A parabolic quantum dot with Dresselhaus coupling in a magnetic field

An electron in the continuum plane has H = ½π² + ½r² + (1/3)(σ_xπ_x − σ_yπ_y), with π = p + 0.75(−y, x) for a field B = 1.5, Pauli matrices σ and ħ = m = e = 1. Enclose E, the lowest level with J = L_z − σ_z/2 = 1/2.

Bounds, including intermediate ones, are rounded outwards (lower ones down, upper ones up). Relative gaps and percentages come from the printed numbers.

The Fock–Darwin frequencies are Ω = √(1 + 0.5625) = 1.25 and Ω ± B/2 = 2 and 0.5. With n₊ and n₋ circular quanta, L_z = n₊ − n₋ and the energy is 1.25 + 2n₊ + ½n₋. The coupling raises n₊ while turning ↓ to ↑, with the squared element (1/3·2)²(n₊ + 1)/1.25 = (16/45)(n₊ + 1), and raises n₋ while turning ↑ to ↓, with (1/45)(n₋ + 1). The sector is a chain with energies aᵢ and bonds bᵢ from i to i + 1:
i | n₊, n₋, spin | aᵢ | bᵢ²
0 | 0, 0, ↓ | 1.25 | 16/45
1 | 1, 0, ↑ | 3.25 | 1/45
2 | 1, 1, ↓ | 3.75 | 32/45
3 | 2, 1, ↑ | 5.75 | 2/45
4 | 2, 2, ↓ | 6.25 | 16/15
5 | 3, 2, ↑ | 8.25 | 1/15

Read as a gauge field, the coupling costs 1/9, and the diamagnetic inequality gives H ≥ 1 − 1/9 = 8/9. Completing a square on each mode instead leaves 1.25 − 8/45 for ↓ and 1.25 − 2/45 for ↑, so H ≥ 193/180.

Cutting the chain gives upper bounds. For lower bounds, Cauchy–Schwarz trades each bond b of the tail for shifts −w and −b²/w of its two sites. If the tail then stays above ε, there are at most as many levels below ε as negative pivots dᵢ = aᵢ − ε − bᵢ²/dᵢ₊₁.

Keep 3 sites, with w alternating between 0.16 and 0.0089 from b₂ on. Site 3 becomes 5.75 − 0.0089 − (32/45)/0.16 ≥ 1.296655, and site 4 becomes 6.25 − 0.16 − (2/45)/0.0089 ≥ 1.096242. Every two sites these rise by 0.28 and 0.0031. At ε = 1.085088:
  d₂ = 2.664912 − 0.16 ≈ 2.50491
  d₁ = 2.164912 − (1/45)/2.50491 ≈ 2.1560405
  d₀ = 0.164912 − (16/45)/2.1560405 ≈ 0.00000065
With no negative pivots, E ≥ 1.085088. The plain cut at ε = 1.085127 has
  d₂ = 2.664873
  d₁ = 2.164873 − (1/45)/2.664873 ≈ 2.1565341
  d₀ = 0.164873 − (16/45)/2.1565341 ≈ −0.00000061
With one negative pivot, E ≤ 1.085127.

Keep 4 sites, with w alternating between 0.0089 and 0.15 from b₃ on. Site 4 becomes 6.25 − 0.15 − (2/45)/0.0089 ≥ 1.106242197, and site 5 becomes 8.25 − 0.0089 − (16/15)/0.15 ≥ 1.129988888. Every two sites these rise by 0.0031 and 0.13. At ε = 1.085090427:
  d₃ = 4.664909573 − 0.0089 ≈ 4.65600957
  d₂ = 2.664909573 − (32/45)/4.65600957 ≈ 2.512179837
  d₁ = 2.164909573 − (1/45)/2.512179837 ≈ 2.15606378024
  d₀ = 0.164909573 − (16/45)/2.15606378024 ≈ 0.00000000084
With no negative pivots, E ≥ 1.085090427. The plain cut at ε = 1.085090501 has
  d₃ = 4.664909499
  d₂ = 2.664909499 − (32/45)/4.6649095 ≈ 2.512471148
  d₁ = 2.164909499 − (1/45)/2.512471148 ≈ 2.15606473187
  d₀ = 0.164909499 − (16/45)/2.15606473187 ≈ −0.00000000038
With one negative pivot, E ≤ 1.085090501.

In exact arithmetic, with gaps relative to the oscillator energy 1.25:
sites | first w | lower | upper | relative gap | seconds
1 | 0.17 | 1.07 | 1.26 | 0.15 | 0.03
2 | 0.0089 | 1.08508 | 1.08572 | 5.1e-4 | 0.04
3 | 0.16 | 1.085088 | 1.085127 | 3.1e-5 | 0.04
4 | 0.0089 | 1.085090427 | 1.085090501 | 5.9e-8 | 0.04

The eigenstate's weights on sites 0 to 3 are about 0.9287, 0.0710, 2.5e-4 and 8.2e-6 (uncertified). They give ⟨σ_z⟩ ≈ −0.858. Second-order perturbation theory from site 0 gives 1.25 − (16/45)/2 ≈ 1.0722, which is below the best lower bound by 1.0% of 1.25.

The lowest level at six values of J:
J | without the coupling | lower | upper
3/2 | 3.25 | 2.94089 | 2.94090
1/2 | 1.25 | 1.08509 | 1.08510
−1/2 | 1.25 | 1.19627 | 1.19628
−3/2 | 1.75 | 1.65312 | 1.65313
−5/2 | 2.25 | 2.11599 | 2.11600
−7/2 | 2.75 | 2.58289 | 2.58290
Of these, J = 1/2 is the lowest. Any other J has n₊ ≥ 2 or n₋ ≥ 4, so its quanta carry at least 2. Completing squares with a share 0.3 of that energy absorbs the coupling, and leaves at least 1.25 + 0.7·2 + min(−(8/45)/0.3, −(2/45)/0.3) ≥ 2.057, so J = 1/2 is the ground state.